Moment hierarchy for the spin-1/2 XY model on the face-centred cubic lattice

Spins 1/2 with Pauli matrices X, Y, Z sit on the infinite face-centred cubic lattice. Its 3D cell has one site (A), and A(1,0,0) is A shifted by (1,0,0) cells. Each cell's six bonds are equivalent, with J = 1: A–A(1,0,0), A–A(0,1,0), A–A(0,0,1), A–A(1,−1,0), A–A(1,0,1), A–A(0,1,1).
H = Σ J (XᵢXⱼ + YᵢYⱼ) counts each bond once. Bound the ground-state energy per site, e.

Bounds and proved ranges are rounded outwards (lower ends down, upper ends up). Gaps and percentages come from the printed numbers.

Let t be the mean of ⟨XX + YY⟩ over the bonds. Then e = 6t. Averaged over spin rotations about z, a bond has ⟨XX⟩ = ⟨YY⟩ = t/2. Squares give a first bound. Products are symmetrized, so that anticommuting strings cancel, and a string outside H is bounded by ±1.
Call A site 0 and A(1,0,0), A(−1,0,0), A(0,1,0), A(0,−1,0), A(0,0,1), A(0,0,−1), A(1,−1,0), A(−1,1,0), A(1,0,1), A(−1,0,−1), A(0,1,1), A(0,−1,−1) sites 1 to 12, with T₁ = X₀X₁+X₀X₂+X₀X₃+X₀X₄+X₀X₅+X₀X₆+X₀X₇+X₀X₈+X₀X₉+X₀X₁₀+X₀X₁₁+X₀X₁₂+Y₀Y₁+Y₀Y₂+Y₀Y₃+Y₀Y₄+Y₀Y₅+Y₀Y₆+Y₀Y₇+Y₀Y₈+Y₀Y₉+Y₀Y₁₀+Y₀Y₁₁+Y₀Y₁₂. For V = 12.8 + T₁,
  0 ≤ V² = 163.84 + 25.6 T₁ + T₁².
On average T₁ = 12t and T₁² ≤ 216 + 48t, so 355.2 t ≥ −379.84.
Multiplying by 0.01689 gives e ≥ −6.4155 + R, with the remainder R = 0.00068 t (rounded away from zero). Since t ≥ −2, R ≥ −0.00136. So e ≥ −6.4169.

Any state bounds e from above. These repeat a unit along the given cell vectors, perhaps with commuting or disjoint gates on top, so that interval arithmetic can evaluate them on the infinite lattice.
optimized unit | repeated by | e ≤
two unentangled spins | (1,0,0) (1,−1,1) (0,1,1) | −2 + 10⁻⁶
two spins with 12 commuting gates exp(−iθSᶻSᶻ), one a bond, in local axes | (1,0,0) (1,−1,1) (0,1,1) | −2.2733
one 16-site cluster | (3,0,1) (1,−2,1) (0,2,2) | −2.1660
one 16-site cluster joined by four 4-site gates | (3,0,1) (1,−2,1) (0,2,2) | −2.2387

The matrix ⟨P†Q⟩ over any list of operators is positive semidefinite in every state. A ground state averaged over symmetries keeps its energy, so entries can be equated under translations and 48 point operations, and many vanish or coincide by spin symmetries and time reversal. Optimizing over the remaining entries, or moments, is a semidefinite program, whose dual certificate is verified in interval arithmetic. The list is centred on A, with 1 included, and reach is the sum of an operator's sites' distances from the centre, in bonds. For example, with A, A(1,0,0), A(−1,0,0), A(0,1,0) as sites 0 to 3, the matrix's real part includes
P \ Q | X₀ | X₁ | X₂ | iZ₀Y₂ | iZ₀Y₃
X₀ | 1 | (1/2)t | (1/2)t | (1/2)t | (1/2)t
X₁ | (1/2)t | 1 | ⟨X₁X₂⟩ | 0 | 0
X₂ | (1/2)t | ⟨X₁X₂⟩ | 1 | −⟨Z₀Z₂⟩ | 0
iZ₀Y₂ | (1/2)t | 0 | −⟨Z₀Z₂⟩ | 1 | ⟨Y₂Y₃⟩
iZ₀Y₃ | (1/2)t | 0 | 0 | ⟨Y₂Y₃⟩ | 1

rung | operators added (how many) | moments | e ≥ | relative gap to −2.2733 | seconds
1 | X, Y, Z to reach 1 (39); H's own bond strings to reach 1 (24) | 8 | −3.2916 | 45% | <0.1
2 | X, Y, Z to reach 3 (441); H's own bond strings to reach 3 (240) | 186 | −3.2916 | 45% | 1
3 | other Pauli strings on bonds to reach 2 (252) | 293 | −2.6128 | 15% | 3
4 | other Pauli strings on bonds to reach 3 (840) | 614 | −2.5748 | 13% | 10

Starting from rung 3's −2.6128, each group of operators is either dropped or extended by one shell:
operators | e ≥ if dropped | next reach (how many) | moments | e ≥ if extended
X, Y, Z | −3.2054 | not run | – | –
H's own bond strings | −2.6128 | not run | – | –
other Pauli strings on bonds | −3.2916 | 3 (840) | 614 | −2.5748
Dropping other Pauli strings on bonds costs most, 0.6788 or 200% of that rung's gap.

Rung 4 raises the −6.4169 worked out above to −2.5748, with a separate certificate that isn't printed. So −2.5748 ≤ e ≤ −2.2733, which is 0.2733 to 0.5748 below the unentangled state's −2. Diagonalizing 15 sites with periods (2,1,2) (2,−2,−1) (1,1,−1) gives an uncertified −1.7569, which the upper bound rules out for the infinite lattice. Minimizing and maximizing a mean under rung 3 and e ≤ −2.2733 bounds it too.
symmetry-averaged mean | rung 4, uncertified | proved range
XX on A–A(1,1,1) (2 steps) | 0.345 | 0.013 to 0.795
XX on A–A(1,1,0) (2 steps) | 0.056 | −0.238 to 0.314
XX on A–A(2,1,1) (3 steps) | −0.190 | −0.277 to −0.001
XX on A–A(1,1,−1) (3 steps) | −0.124 | −0.747 to 0.796